Ising triangular-lattice fragment of six spins with a mode that stretches two bonds

With Pauli matrices X, Y, Z, and no cut-off on the quanta, whose energy is the unit,
H = h + a†a + gV(a + a†), g = 0.8,
h = 0.5(X₁ + X₂ + X₃ + X₄ + X₅ + X₆) + Z₁Z₂ + Z₁Z₆ + Z₂Z₃ + Z₂Z₅ + Z₂Z₆ + Z₃Z₄ + Z₃Z₅ + Z₄Z₅ + Z₅Z₆,
V = Z₁Z₂ + Z₃Z₅.
Enclose the lowest energy E.

Bounds are rounded outwards (lower ones down, upper ones up). Gaps come from the printed numbers.

h has the lowest level −5.551. With |A|² = A†A, dropping |a + gV|² leaves h − 0.64V² ≥ −6.743, where
V² = 2 + 2Z₁Z₂Z₃Z₅.
The bound ignores the commutators
C = [h, V] = −i(Y₁Z₂ + Z₁Y₂ + Y₃Z₅ + Z₃Y₅),
D = [V, C] = −2(X₁ + X₂ + X₃ + X₅),
C†C = 4 + 2(X₁X₂ + X₃X₅) + 2(Y₁Z₂Y₃Z₅ + Y₁Z₂Z₃Y₅ + Z₁Y₂Y₃Z₅ + Z₁Y₂Z₃Y₅).

Eigenstates have ⟨[H, Va]⟩ = ⟨(C − V)a − gV²⟩ = 0. Adding cg times this and its adjoint turns the square into |a + g(1 − c)V − gcC|², and leaves h − g²[(1 + c²)V² − c(1 − c)D + c²C†C]. Its lowest level, a lower bound on E for any c, is at least −6.631 at c = 0.05, −6.573 at 0.1, −6.572 at 0.15, −6.633 at 0.2 and −6.762 at 0.25 (near the best of eleven values tried, 30 ms in all). For c = 0.15 the operator is
h − 0.6544V² + 0.0816D − 0.0144C†C = −1.3664 + 0.3368(X₁ + X₂ + X₃ + X₅) + 0.5(X₄ + X₆) − 0.0288(X₁X₂ + X₃X₅) + Z₁Z₂ + Z₁Z₆ + Z₂Z₃ + Z₂Z₅ + Z₂Z₆ + Z₃Z₄ + Z₃Z₅ + Z₄Z₅ + Z₅Z₆ − 0.0288(Y₁Z₂Y₃Z₅ + Y₁Z₂Z₃Y₅ + Z₁Y₂Y₃Z₅ + Z₁Y₂Z₃Y₅) − 1.3088Z₁Z₂Z₃Z₅.

The adiabatic bound works with the coordinate q = (a + a†)/2 instead. The zero-point energy of an oscillator of frequency κ gives a†a ≥ (1 − κ²)q² − (1 − κ)/2, and what is left can be minimized at each q. The lowest level of h + 1.6qV is concave in q, so it lies above its chords, and its slope is at most 3.2 in size. At q = −2, −1.75, …, 2 it is at least −9.717, −8.935, −8.159, −7.393, −6.649, −5.976, −5.608, −5.536, −5.552, −5.657, −5.964, −6.525, −7.208, −7.94, −8.693, −9.459, −10.233. With κ = 0.1 the worst piece is −4.097 − 3.064q + 0.99q² − 0.45, at q ≈ 1.547, so E ≥ −6.918. A finer and wider grid gives −6.917 at κ = 0.1, and a coherent state at q = 1.5 gives E ≤ −6.442.

Ritz gives −5.730 with 1 quantum, −5.957 with 2, −6.316 with 4 and −6.4677 with 8. From below, E ≥ x if every 64×64 pivot Fₙ = h + n − x − (n + 1)g²VFₙ₊₁⁻¹V is positive, where a completed square shows Fₙ ≥ n/2 for large n. With that and Ritz at 24 quanta, E is in [−6.4713185, −6.4713184] (0.1 s). Relative to the shift from h's level (≈ 0.920) the gaps are 30% (square), 11% (commutator) and 48% (adiabatic).

uncertified means | h | V² | D | C†C
lowest level at c = 0 | −4.69 | 3.20 | 4.33 | 5.09
at c = 0.15 | −4.37 | 3.59 | 2.90 | 6.21
Ritz state, with ⟨a†a⟩ ≈ 2.2 | −4.20 | 3.72 | 2.36 | 6.98

As g varies, with the lower bounds on the left:
g | square | commutator (c) | adiabatic (κ) | E | coherent state
0.2 | −5.577 | −5.565 (0.2) | −5.591 (0.94) | [−5.559, −5.558] | −5.551
0.4 | −5.678 | −5.620 (0.2) | −5.687 (0.75) | [−5.590, −5.589] | −5.554
0.6 | −5.982 | −5.823 (0.2) | −5.964 (0.25) | [−5.717, −5.716] | −5.560
0.8 | −6.743 | −6.572 (0.15) | −6.917 (0.1) | [−6.472, −6.471] | −6.442
1.2 | −9.647 | −9.549 (0.05) | −9.997 (0.05) | [−9.513, −9.512] | −9.507
1.6 | −14.015 | −13.956 (0.03) | −14.435 (0) | [−13.937, −13.936] | −13.931